Casimir bounds for V₈ as a doubly bridged double cubane

All 8 sites are V⁴⁺ (s = 1/2). H = Σ J Sᵢ·Sⱼ over 14 bonds (model values, cm⁻¹):
J = 60 on 3–6, 4–5
J = 40 on 1–2, 1–3, 1–4, 2–3, 2–4, 3–4, 5–6, 5–7, 5–8, 6–7, 6–8, 7–8
Bound E₀, the lowest of its 256 energies, by splitting H into solvable pieces.

Bounds are rounded outwards (lower ones down, upper ones up). Gaps, the slack and its shares come from the printed numbers.

If H is a sum of pieces, E₀ is at least the sum of their lowest eigenvalues. S(A) sums the spins on the sites A, so S(A)² = Σ s(s+1) + 2Σ Sᵢ·Sⱼ. Two such spins of sizes a and b, coupled to c (written a ⊗ b → c), have S(A)·S(B) = [c(c+1) − a(a+1) − b(b+1)]/2. Images are under the 16 symmetries generated by (7 8), (3 4)(5 6), (1 2) and (1 7)(2 8)(3 5)(4 6).

Minimizing each bond, E₀ ≥ −12×40×(1/2)×(1/2 + 1) − 2×60×(1/2)×(1/2 + 1) = −450. That would need S₃·S(1,2,4,6) = −4×0.75 = −3, below its minimum −1.5.

A star is a site with some of its neighbours. A linear program shares the couplings among stars:
  20 S₃·S(1,2,4,6) ≥ −20×(1/2)×(2 + 1) = −30; likewise S₄·S(1,2,3,5), S₅·S(4,6,7,8) and S₆·S(3,5,7,8)
  10 S₃·S(1,2,6) ≥ −10×(1/2)×(3/2 + 1) = −12.5; likewise S₄·S(1,2,5), S₅·S(4,7,8) and S₆·S(3,7,8)
  10 S₁·S(2,3) ≥ −10×(1/2)×(1 + 1) = −10 [8 images]
Pairs in several pieces get their full J: 4×10 = 40 on 1–2; 20 + 2×10 = 40 on 1–3; 2×20 = 40 on 3–4; 2×20 + 2×10 = 60 on 3–6 (and pairs equivalent by symmetry). So E₀ ≥ −4×30 − 4×12.5 − 8×10 = −250. No weights do better: ⟨Sᵢ·Sⱼ⟩ = −0.75 on 1–2, 3–6, 4–5, 7–8; −0.25 on 1–3, 1–4, 2–3, 2–4, 3–4, 5–6, 5–7, 5–8, 6–7, 6–8 obeys all such inequalities at this energy. But it makes S(1,2,3)² = 2.25 + 2×(−0.75 − 2×0.25) = −0.25, below its minimum 0.75.

Adding triangles and tetrahedra:
  20 S(1,2,3,4)² ≥ 0; likewise S(5,6,7,8)²
  60 S₃·S₆ ≥ −60×(1/2)×(1/2 + 1) = −45; likewise S₄·S₅
Subtract the squares' s(s+1) terms, 160×0.75 = 120. So E₀ ≥ −2×45 − 120 = −210. Bicliques such as S(1,2)·S(3,4) gain nothing.

S(A)², S(B)² and S(A)·S(B) commute, so mixed pieces are solvable too, bonded or not:
  20 S₃·S(1,2,4,6) + 3 S(1,2,4,6)² is least at 1/2 ⊗ 1 → 1/2: 20×(−1) + 3×2 = −14 [4 images]
  −6 S₃·S(5,7,8) + 7 S(5,7,8)² is least at 1/2 ⊗ 1/2 → 1: −6×0.25 + 7×0.75 = 3.75 [4 images]
  20 S₃·S₆ ≥ −20×(1/2)×(1/2 + 1) = −15; likewise S₄·S₅
Pairs in several pieces get their full J: 2×14 + 2×6 = 40 on 1–2; 20 + 14 + 6 = 40 on 1–3; 6 − 6 = 0 on 1–5; 2×20 = 40 on 3–4; 2×6 − 2×6 = 0 on 3–5; 3×20 = 60 on 3–6 (and pairs equivalent by symmetry). Subtract the squares' s(s+1) terms, 132×0.75 = 99. So E₀ ≥ −4×14 + 4×3.75 − 2×15 − 99 = −170.

Any state's mean energy bounds E₀ from above. A collinear state with 2, 3, 5, 7 down frustrates 1–4, 2–3, 5–7, 6–8 and gives −2×15 − 8×10 + 4×10 = −70. In a coupled state Sᵢ acts as gᵢS(A) (projection theorem), with g = 1 at first. Joining A to B adds the energy K times the product S(A)·S(B), where K = Σ J gᵢgⱼ over the bonds between them:
  Align S(3,5) to 1: g = 1/2.
  Align S(4,6) to 1: g = 1/2.
  S₇ with S₈, 1/2 ⊗ 1/2 → 0: product (0 − 0.75 − 0.75)/2 = −0.75, K = 40, energy −30.
  S₁ with S₂, 1/2 ⊗ 1/2 → 0: product (0 − 0.75 − 0.75)/2 = −0.75, K = 40, energy −30.
  S(3,5) with S(4,6), 1 ⊗ 1 → 0: product (0 − 2 − 2)/2 = −2, K = 2×40×(1/2)×(1/2) + 2×60×(1/2)×(1/2) = 50, energy −100.
So E₀ ≤ −2×30 − 100 = −160, with S = 0.

method | certified E₀ | relative gap to −162.9150
14 bonds | ≥ −450.00 | 176%
+ 60 stars | ≥ −250.00 | 53%
+ 10 triangles and tetrahedra | ≥ −210.00 | 29%
+ 7 bicliques | ≥ −210.00 | 29%
10 pieces as above | ≥ −170.00 | 4.3%
SDP, ⟨O†O⟩ ≥ 0 for O linear in the spins (7 moments, <0.1 s) | ≥ −210.01 | 29%
SDP, O quadratic (38 moments, <0.1 s) | ≥ −162.9151 | <0.001%
collinear | ≤ −70.00 | 57%
coupled | ≤ −160.00 | 1.8%
diagonalization (blocks ≤ 28, <0.1 s) | −162.9151 to −162.9150 | 0

Uncertified ⟨Sᵢ·Sⱼ⟩, averaged over images, in the ground state (coupled state in brackets): −0.750 (−0.750) on 1–2, 0.000 (0.000) on 1–3, −0.344 (−0.500) on 3–4, −0.628 (−0.500) on 3–6. The last split's slack, −162.915 + 170 = 7.085, divides among its pieces by how far their means in that state (from unrounded correlations) exceed their minima:
piece | mean | minimum | share with images
20 S₃·S₆ | −12.56 | −15 | 69%
20 S₃·S(1,2,4,6) + 3 S(1,2,4,6)² | −13.614 | −14 | 22%
−6 S₃·S(5,7,8) + 7 S(5,7,8)² | 3.915 | 3.75 | 9%

Diagonalization finds S = 0 for the ground state. It puts other total spins, led by 1, above −135.55, so at least 27.365 cm⁻¹ higher.